Ground state of 17 particles with the Yukawa repulsion exp(−2r)/r on an oblate spheroid

17 identical classical particles lie on the spheroid ρ² + (z/0.5)² = 1 (ρ is the distance from the z axis). Each of the 136 pairs adds v = exp(−2r)/r, with r the straight-line distance. Enclose the lowest energy E₀ over all configurations.

Bounds are rounded outwards (lower ones down, upper ones up). Gaps come from the printed bounds, and shares of the gap are rounded so that they add up.

The tangent in r² at r = 1.46 gives v ≥ 0.10934 − 0.033968r² (rounded outwards). All points lie in a ball of squared radius 1, so Σ_pairs r² ≤ 289, and E₀ ≥ 5.0. A regular 17-gon at ρ = 1 has the distances 0.367, 0.722, 1.053, 1.347, 1.596, 1.79, 1.924, 1.991. Unrounded, they give v = 1.30, 0.326, 0.116, 0.0501, 0.0257, 0.0156, 0.0111, 0.00936, so E₀ ≤ 31.6.

The best of 600 numerical descents (point group Cs), with its particles grouped by place on the meridian, and with distances and energies from the unrounded positions:
particles | ρ | z | azimuths φ (°) | nearest r | Σv within
3 | 0.44 to 0.47 | 0.44 to 0.45 | 82 206 324 | 0.72 to 0.73 | 0.811
10 | 0.99 to 1 | −0.05 to 0.06 | 0 36 71 109 144 179 217 252 288 324 | 0.61 to 0.62 | 5.921
4 | 0.529 | −0.424 | 11 101 187 277 | 0.67 to 0.68 | 1.426
Pairs between rows add 3.918 (1 with 2), 1.332 (1 with 3), 5.388 (2 with 3). The total, verified and rounded up, gives E₀ ≤ 18.796.

Let K(x, x′) = Σ_m K_m(s, s′) cos m(φ − φ′), s being the place on the meridian. If each K_m is a positive semidefinite form in a few functions of s, then Σ_ij K, with i = j included, is a sum of squares. Subtracting it and sharing the one-body terms among the pairs gives E₀ ≥ 136 min [v − 2K(x, x′) + W(x) + W(x′)] with W = −K(x, x)/16. With functions adapted to the trial configuration above, a semidefinite program picks K at sampled positions, and the minimum is then bounded rigorously on small cells that cover all positions. Its dual, the relaxed optimum, is a pair distribution that no configuration need have. The table gives its (uncertified) particle count and mean z in zones cut midway between the rows above. Gaps are relative to 17a|v′(a)| = 17.9, with a = 0.617 the median nearest distance.
functions for m = 0, 1, … | relaxed optimum | lower bound | gap | seconds
4 1 1 1 | 1.96 at 0.44, 12.68 at 0.02, 2.36 at −0.45 | 13.55 | 29% | 4.1
5 3 2 1 1 1 | 2.91 at 0.45, 11.57 at −0.01, 2.52 at −0.46 | 17.08 | 9.6% | 4.4
7 5 4 3 2 1 1 1 | 3.33 at 0.44, 10.26 at ≈0, 3.41 at −0.43 | 18.504 | 1.6% | 5.4
9 7 6 5 5 4 3 2 2 1 1 | 3.62 at 0.43, 9.75 at ≈0, 3.63 at −0.43 | 18.702 | 0.53% | 7.4
12 10 9 8 8 7 6 5 4 3 3 2 2 1 1 | 3.63 at 0.43, 9.75 at ≈0, 3.62 at −0.43 | 18.720 | 0.42% | 15

A harmonic costs nothing on a thin ring where its own sum vanishes. On the trial's largest row, the unrounded angles give Σ_ij cos m(φ − φ′) = 0.0001, 0.0004, 0.01, 0.03, 2×10⁻⁷, 0.06, 0.06, 0.005, 0.01, 99.32, 0.02, 0.02, 0.27, 0.37 for m = 1 to 14. Of the best kernel's gap of 0.076 (with shares from unrounded values), 55% is the trial's Σ_ij K, led by m = 0 (20%), m = 3 (18%), m = 6 (7%) and m = 4 (4%). Passing from sampled positions to whole cells loses 12%, and the rest is pairs above the minimum.

The number n of particles with |z| < 0.5 cos(9π/32) ≈ 0.317 is 10 in the trial and 9.75 in the best kernel's relaxed optimum. Once n is fixed, pairs with two, one or no particles there can have separate minima. For n = 10 a new kernel gives 45 × 0.139689 + 70 × 0.137802 + 21 × 0.132901 ≥ 18.723. One more kernel is made for n = 0 to 9 together and one for n = 11 to 17 together (37 s in all), and each n takes the best bound from any kernel, the earlier ones included:
n | E, at least
0 to 7 | 18.990
8 | 18.883
9 | 18.766
10 | 18.723
11 | 18.788
12 | 18.871
13 to 17 | 18.946
Bounds above 18.796 rule out all but n = 9 to 11 for a ground state. In all, 18.723 ≤ E₀ ≤ 18.796, a gap of 0.41% against the tangent's 77%.